Ground-state bootstrap of a loop of three Josephson junctions

Superconducting islands 1 and 2 and the ground, 0, are joined by the junctions 1–0, 1–2 (area 0.5, flux phase π) and 2–0. A junction of the default area, 1, has capacitance C and Josephson energy 10, in units of e²/2C. A further capacitance C joins each of 1–0 and 2–0. H = 4nᵀc⁻¹n + V, where c is the capacitance matrix in units of C, nⱼ = −i ∂/∂φⱼ counts Cooper pairs, with no cut-off, and
  V = −10 cos φ₁ − 10 cos φ₂ + 5 cos(φ₁ − φ₂).
Bound the ground energy E₀ on both sides.

Bounds, including derived ones, are rounded outwards (lower ones down, upper ones up). Gaps and growth factors come from the printed numbers.

Here c = [2.5, −0.5; −0.5, 2.5], so the charging energy is (5n₁² + 2n₁n₂ + 5n₂²)/3. The ground state is invariant under (φ₁, φ₂) → (−φ₁, −φ₂) and (φ₁, φ₂) → (φ₂, φ₁). For an angle θ, write i[H, θ] = 2κm with [θ, m] = i, and V′ = i[m, V]. The stationarity of m sin tθ is the recursion 2κt⟨m cos tθ m⟩ = ⟨V′ sin tθ⟩ − ½κt³⟨cos tθ⟩. For instance, at t = 1:
  θ = φ₁: κ = 5/3, m = n₁ + 0.2n₂, V′ = 10 sin φ₁ + 2 sin φ₂ − 4 sin(φ₁ − φ₂)
    ⟨m cos θ m⟩ = 1.5 − 0.25⟨cos φ₁⟩ − 0.6⟨cos φ₂⟩ − 1.5⟨cos 2φ₁⟩ − 0.3⟨cos(φ₁ + φ₂)⟩ + 0.3⟨cos(φ₁ − φ₂)⟩ + 0.6⟨cos(2φ₁ − φ₂)⟩
  θ = φ₁ − φ₂: κ = 8/3, m = 0.5n₁ − 0.5n₂, V′ = 5 sin φ₁ − 5 sin φ₂ − 5 sin(φ₁ − φ₂)
    ⟨m cos θ m⟩ = (−15 + 15⟨cos φ₁⟩ + 15⟨cos φ₂⟩ − 8⟨cos(φ₁ − φ₂)⟩ − 15⟨cos(2φ₁ − φ₂)⟩ − 15⟨cos(φ₁ − 2φ₂)⟩ + 15⟨cos(2φ₁ − 2φ₂)⟩)/32

For a real periodic F, H is the local energy ε = (H exp F)/exp F plus a positive form in the operators ∂ⱼ − ∂ⱼF. Take
  F = 1.5 cos φ₁ + 1.5 cos φ₂ − 0.5 cos(φ₁ − φ₂)
  ∂₁F = −1.5 sin φ₁ + 0.5 sin(φ₁ − φ₂)
  ∂₂F = −1.5 sin φ₂ − 0.5 sin(φ₁ − φ₂)
  ε = (−98 − 156 cos φ₁ − 156 cos φ₂ + 45 cos 2φ₁ + 18 cos(φ₁ + φ₂) + 70 cos(φ₁ − φ₂) + 45 cos 2φ₂ − 24 cos(2φ₁ − φ₂) − 24 cos(φ₁ − 2φ₂) + 8 cos(2φ₁ − 2φ₂))/24
A sum of squares proves ε ≥ −11.59, so E₀ ≥ −11.59. With more harmonics,
  F = 1.84 cos φ₁ + 1.84 cos φ₂ − 0.09 cos 2φ₁ − 0.49 cos(φ₁ − φ₂) − 0.09 cos 2φ₂ + 0.01 cos(2φ₁ − φ₂) + 0.01 cos(φ₁ − 2φ₂)
  ε = (−361050 − 309252 cos φ₁ − 309252 cos φ₂ + 132176 cos 2φ₁ + 53570 cos(φ₁ + φ₂) + 147264 cos(φ₁ − φ₂) + 132176 cos 2φ₂ − 33120 cos 3φ₁ − 6516 cos(2φ₁ + φ₂) − 61304 cos(2φ₁ − φ₂) − 6516 cos(φ₁ + 2φ₂) − 61304 cos(φ₁ − 2φ₂) − 33120 cos 3φ₂ + 1620 cos 4φ₁ + 10368 cos(3φ₁ − φ₂) + 648 cos(2φ₁ + 2φ₂) + 20768 cos(2φ₁ − 2φ₂) + 10368 cos(φ₁ − 3φ₂) + 1620 cos 4φ₂ − 324 cos(4φ₁ − φ₂) − 1284 cos(3φ₁ − 2φ₂) − 1284 cos(2φ₁ − 3φ₂) − 324 cos(φ₁ − 4φ₂) + 21 cos(4φ₁ − 2φ₂) + 30 cos(3φ₁ − 3φ₂) + 21 cos(2φ₁ − 4φ₂))/60000
Now ε ≥ −11.3, so E₀ ≥ −11.3.

At level L, an operator O combines products of up to L of V's exponentials, and of up to L − 1 with one nⱼ. Every state has ⟨O†O⟩ ≥ 0, and the ground state is stationary and has ⟨O†[H, O]⟩ ≥ 0 too. The least and greatest ⟨H⟩ that they allow bound E₀, by exactly checked semidefinite duals. The gap is from the lower bound to the best trial energy, relative to the zero-point energy, E₀ − min V ≈ 3.92.

L | operators | lower, from ⟨O†O⟩ alone | lower | upper | gap | seconds
1 | 9 | −11.58 | −11.47 | none | 0.099 | 0.1
2 | 33 | −11.114 | −11.0908 | −10.20 | 0.0019 | 0.3
3 | 75 | −11.0887 | −11.08336 | −11.021 | 3.9×10⁻⁵ | 1
4 | 135 | −11.0849 | −11.0832099 | −11.057 | 9.9×10⁻⁷ | 8

Trial states give E₀ ≤ −10.94 (a product state) and E₀ ≤ −11.0832060 (all |nⱼ| ≤ 15). With constraints left out at level 2:

restriction | lower | distance from the best trial energy grows by
no exponential multiplies an nⱼ | −11.165 | ×11
only multiples of one term's angle | −11.0931 | ×1.3
no product of two exponentials | −11.129 | ×6.0
no new operator uses φ₁ or φ₂ | −11.28 | ×26
no new operator uses φ₁ − φ₂ | −11.097 | ×1.8

The constraints bound other means too. The last two columns are uncertified.

mean of | certified at level 2, with ⟨H⟩ ≤ the trial energy | an optimum of ⟨O†O⟩ ≥ 0 at level 1 | product state
cos φ₁ | [0.7891, 0.7931] | 0.77 | 0.81
cos(φ₁ − φ₂) | [0.5456, 0.5534] | 0.46 | 0.66
n₁² | [0.566, 0.579] | 0.45 | 0.60
n₁n₂ | [0.1246, 0.1275] | 0.11 | 0 within 10⁻⁴

The mean of 5 cos(φ₁ − φ₂) is provably positive, so that term is frustrated. O = −sin φ₁ + sin φ₂ − 0.3 sin(φ₁ − φ₂) has zero mean, ⟨O[H, O]⟩ ≤ 2.848 and ⟨O²⟩ ≥ 1.136, so E₁ − E₀ ≤ 2.508 (diagonalization gives 2.292). With a flux phase of 0 on junction 1–2 instead, level 2 and a trial state put E₀ in [−18.4355, −18.4334], lower by at least 7.35. With a flux phase of π/2 on junction 1–2 instead, level 2 and a trial state put E₀ in [−15.9480, −15.9462], lower by at least 4.86.